Casimir bounds for Ni₆Cu₆Cr₄ as a pair of 8-rings joined by one bond

Sites 1, 2, 8, 9, 10, 16 are Ni²⁺ (s = 1); sites 3, 7, 11, 15 are Cr³⁺ (s = 3/2); sites 4, 5, 6, 12, 13, 14 are Cu²⁺ (s = 1/2). H = Σ J Sᵢ·Sⱼ over 17 bonds (model values, cm⁻¹):
J = 20 on 2–3, 3–4, 6–7, 7–8, 10–11, 11–12, 14–15, 15–16
J = −20 on 4–5, 5–6, 12–13, 13–14
J = 12 on 1–2, 1–8, 9–10, 9–16
J = −4 on 1–9
Bound E₀, the lowest of its 1.2×10⁷ energies, by splitting H into solvable pieces.

Bounds are rounded outwards (lower ones down, upper ones up). Gaps, the slack and its shares come from the printed numbers.

If H is a sum of pieces, E₀ is at least the sum of their lowest eigenvalues. S(A) sums the spins on the sites A, so S(A)² = Σ s(s+1) + 2Σ Sᵢ·Sⱼ. Two such spins of sizes a and b, coupled to c (written a ⊗ b → c), have S(A)·S(B) = [c(c+1) − a(a+1) − b(b+1)]/2. Images are under the 8 symmetries generated by (10 16)(11 15)(12 14), (2 8)(3 7)(4 6) and (1 9)(2 10)(3 11)(4 12)(5 13)(6 14)(7 15)(8 16).

Minimizing each bond, E₀ ≥ −4×12×1×(1 + 1) − 4×1×1 − 4×20×1×(3/2 + 1) − 4×20×(1/2)×(3/2 + 1) − 4×20×(1/2)×(1/2) = −420. That would need S₁·S(2,8) = −2×2 = −4, below its minimum −3.

A star is a site with some of its neighbours. A linear program shares the couplings among stars:
  12 S₂·S(1,3) ≥ −12×1×(5/2 + 1) = −42; likewise S₈·S(1,7), S₁₀·S(9,11) and S₁₆·S(9,15)
  8 S₃·S(2,4) ≥ −8×(3/2)×(3/2 + 1) = −30; likewise S₇·S(6,8), S₁₁·S(10,12) and S₁₅·S(14,16)
  −4 S₁·S₉ ≥ −4×1×1 = −4
  12 S₃·S₄ ≥ −12×(1/2)×(3/2 + 1) = −15; likewise S₆·S₇, S₁₁·S₁₂ and S₁₄·S₁₅
  −20 S₄·S₅ ≥ −20×(1/2)×(1/2) = −5; likewise S₅·S₆, S₁₂·S₁₃ and S₁₃·S₁₄
Pairs in several pieces get their full J: 12 + 8 = 20 on 2–3, 3–4 (and pairs equivalent by symmetry). So E₀ ≥ −4×42 − 4×30 − 4 − 4×15 − 4×5 = −372.

Any state's mean energy bounds E₀ from above. A collinear state with 2, 4, 5, 6, 8, 10, 12, 13, 14, 16 down satisfies every bond and gives −4×30 − 4×15 − 4×12 − 4×5 − 4 = −252. In a coupled state Sᵢ acts as gᵢS(A) (projection theorem), with g = 1 at first. Joining A to B adds the energy K times the product S(A)·S(B), where K = Σ J gᵢgⱼ over the bonds between them:
  Align S(2,4,5) to 2: g = 1/4 for s = 1/2 and 1/2 for s = 1, inner bonds −20×0.25 = −5.
  Align S(6,8) to 3/2: g = 1/3 for s = 1/2 and 2/3 for s = 1.
  Align S(10,12,13) to 2: g = 1/4 for s = 1/2 and 1/2 for s = 1, inner bonds −20×0.25 = −5.
  Align S(14,16) to 3/2: g = 1/3 for s = 1/2 and 2/3 for s = 1.
  S(10,12,13) with S₁₁, 2 ⊗ 3/2 → 1/2: product (0.75 − 6 − 3.75)/2 = −4.5, K = 20×(1/2) + 20×(1/4) = 15, energy −67.5; g scales by (6 − 4.5)/0.75 = 2 and −1.
  S₉ with S(10,11,12,13), 1 ⊗ 1/2 → 1/2: product (0.75 − 2 − 0.75)/2 = −1, K = 12, energy −12; g scales by (2 − 1)/0.75 = 4/3 and −1/3.
  S(2,4,5) with S₃, 2 ⊗ 3/2 → 1/2: product (0.75 − 6 − 3.75)/2 = −4.5, K = 20×(1/2) + 20×(1/4) = 15, energy −67.5; g scales by (6 − 4.5)/0.75 = 2 and −1.
  S₁ with S(2,3,4,5), 1 ⊗ 1/2 → 1/2: product (0.75 − 2 − 0.75)/2 = −1, K = 12, energy −12; g scales by (2 − 1)/0.75 = 4/3 and −1/3.
  S(1…5) with S₇, 1/2 ⊗ 3/2 → 2: product (6 − 0.75 − 3.75)/2 = 0.75, K = 0, energy 0; g scales by (0.75 + 0.75)/6 = 1/4 and 3/4.
  S(9…13) with S₁₅, 1/2 ⊗ 3/2 → 2: product (6 − 0.75 − 3.75)/2 = 0.75, K = 0, energy 0; g scales by (0.75 + 0.75)/6 = 1/4 and 3/4.
  S(9…13,15) with S(14,16), 2 ⊗ 3/2 → 1/2: product (0.75 − 6 − 3.75)/2 = −4.5, K = 12×(1/3)×(2/3) − 20×(−1/24)×(1/3) + 20×(1/3)×(3/4) + 20×(2/3)×(3/4) = 323/18, energy −80.75; g scales by (6 − 4.5)/0.75 = 2 and −1.
  S(1…5,7) with S(6,8), 2 ⊗ 3/2 → 1/2: product (0.75 − 6 − 3.75)/2 = −4.5, K = 12×(1/3)×(2/3) − 20×(−1/24)×(1/3) + 20×(1/3)×(3/4) + 20×(2/3)×(3/4) = 323/18, energy −80.75; g scales by (6 − 4.5)/0.75 = 2 and −1.
  S(1…8) with S(9…16), 1/2 ⊗ 1/2 → 1: product (2 − 0.75 − 0.75)/2 = 0.25, K = −4×(2/3)×(2/3) = −16/9, energy −4/9.
So E₀ ≤ −2×5 − 2×67.5 − 2×12 − 2×80.75 − 4/9 = −5957/18, with S = 1.

method | certified E₀ | relative gap to −347.97
17 bonds | ≥ −420.00 | 21%
+ 22 stars | ≥ −372.00 | 6.9%
+ mixtures of S(A)², S(B)², S(A)·S(B) on pairs, ≤ 6 connected sites, stars or bicliques (0.1 s) | ≥ −372.00 | 6.9%
SDP, ⟨O†O⟩ ≥ 0 for O linear in the spins (31 moments, <0.1 s) | ≥ −517.26 | 49%
SDP, O quadratic (1144 moments, 2 s) | ≥ −349.75 | 0.51%
collinear | ≤ −252.00 | 28%
coupled | ≤ −330.94 | 4.9%
matrix-product state (80 multiplets kept, S = 1, 2 s) | ≤ −347.97 | 0

Uncertified ⟨Sᵢ·Sⱼ⟩, averaged over images, in the matrix-product state (coupled state in brackets): −1.10 (−1.00) on 1–2, 0.63 (0.11) on 1–9, −2.25 (−2.25) on 2–3, −1.20 (−1.13) on 3–4, 0.21 (0.16) on 4–5. The last split's slack, −347.97 + 372 = 24.03, divides among its pieces by how far their means in that state (from unrounded correlations) exceed their minima:
piece | mean | minimum | share with images
8 S₃·S(2,4) | −27.63 | −30 | 39%
12 S₂·S(1,3) | −40.2 | −42 | 30%
−20 S₄·S₅ | −4.12 | −5 | 15%
12 S₃·S₄ | −14.41 | −15 | 10%
−4 S₁·S₉ | −2.5 | −4 | 6%